Ground-state phase diagram of the 4-state Potts model on the square lattice

The infinite square lattice consists of the integer points (x, y), with metric R² = x² + y². Each site has one of 4 colours s, and H = Σ J δ(sᵢ, sⱼ), counting each pair once, with couplings labelled by symmetry class.

class | R² | example | pairs per site
1 | 1 | (0,0) to (1,0) | 2
4 | 5 | (0,0) to (2,1) | 4

Bound the ground-state energy per site, E₀, for all real J₁ and J₄.

With spatial averages P = ⟨δ(sᵢ, sⱼ)⟩, the energy per site is E = 2J₁P₁ + 4J₄P₄. An inequality that holds in every state of a small cluster can be averaged over all the cluster's symmetry images. That makes it a linear constraint on these moments in any configuration, periodic or not. Below, a, b, c, … are the values on a cluster's sites, in order, and brackets give the classes of their pairs.

On the 4-site cluster a (−1,−1), b (0,0), c (1,0), d (0,1) [bc, bd in class 1; ab, cd in a further class 2, with R² = 2; ac, ad in 4], weights 1, −1, 1, 1 give ⟨Σ N²⟩ = 4 − 4P₁ + 4P₄ ≥ 1+1, or L₁ = 1 − 2P₁ + 2P₄ ≥ 0. Here N is the total weight of the sites of one colour, and 4 integers with a given sum have the least Σ N² when as equal as possible.
On the sites of L₁, weights −1, 1, 1, 1 give ⟨Σ N²⟩ = 4 + 4P₁ − 4P₄ ≥ 1+1, or L₂ = 1 + 2P₁ − 2P₄ ≥ 0.
On the parallelogram a (1,1), b (0,1), c (0,0), d (−1,0) [ab, bc, cd in 1; da in 4], one of a = b, b = c, c = d, d ≠ a must fail. Their failure rates obey 3(1 − P₁) + (P₄) ≥ 1, or L₃ = 2 − 3P₁ + P₄ ≥ 0.
On a (0,1), b (2,0), c (1,2), d (0,0) [da in 1; ab, bc, cd in 4], one of a = b, b = c, c = d, d ≠ a must fail. Their failure rates obey 3(1 − P₄) + (P₁) ≥ 1, or L₄ = 2 + P₁ − 3P₄ ≥ 0.

These, with the obvious P₁ ≥ 0 and P₄ ≥ 0, enclose a polygon with 6 vertices. As E is linear, its least value at a vertex bounds E₀ from below.

vertex | k with Lₖ = 0 | P₁ | P₄ | E
I | 3, 4 | 1 | 1 | 2J₁ + 4J₄
II | – | 0 | 0 | 0
III | 1 | 1/2 | 0 | J₁
IV | 2 | 0 | 1/2 | 2J₄
V | 1, 3 | 3/4 | 1/4 | (3J₁ + 2J₄)/2
VI | 2, 4 | 1/4 | 3/4 | (J₁ + 6J₄)/2

Periodic structures realize these:
I: colour 1 everywhere.
II: colour 1 where x + y ≡ 0 mod 2; otherwise colour 2 (2-site √2×√2 cell).
III: colour 1 where y ≡ 0 mod 3; colour 2 for 2; otherwise colour 3 (3-site cell).
IV: colour 1 where x − y ≡ 0 mod 3; colour 2 for 1; otherwise colour 3 (3-site cell).
V: colour 1 where y ≡ 0, 1 mod 4; otherwise colour 2 (4-site cell).
VI: colour 1 where 2x + y ≡ 0, 1 mod 4; otherwise colour 2 (4-site cell).

As all 6 are realized, the bound is always exact. A realized vertex is a ground state wherever no adjacent vertex (in brackets) is lower:
I: J₁ + 6J₄ ≤ 0 (V), 3J₁ + 2J₄ ≤ 0 (VI).
II: J₁ ≥ 0 (III), J₄ ≥ 0 (IV).
III: J₁ ≤ 0 (II), J₁ + 2J₄ ≥ 0 (V).
IV: J₄ ≤ 0 (II), J₁ + 2J₄ ≥ 0 (VI).
V: J₁ + 6J₄ ≥ 0 (I), J₁ + 2J₄ ≤ 0 (III).
VI: 3J₁ + 2J₄ ≥ 0 (I), J₁ + 2J₄ ≤ 0 (IV).

The last table starts from the box in which each moment has its own range, and admits the Lₖ by cluster size. It counts the region's vertices and those that a structure realizes. The searches whose results were kept took under 0.01 s, with candidate clusters and inequalities already listed.

inequalities | vertices | realized | relative area
none | 4 | 2 | 1.60
up to 4 sites | 6 | 6 | 1.00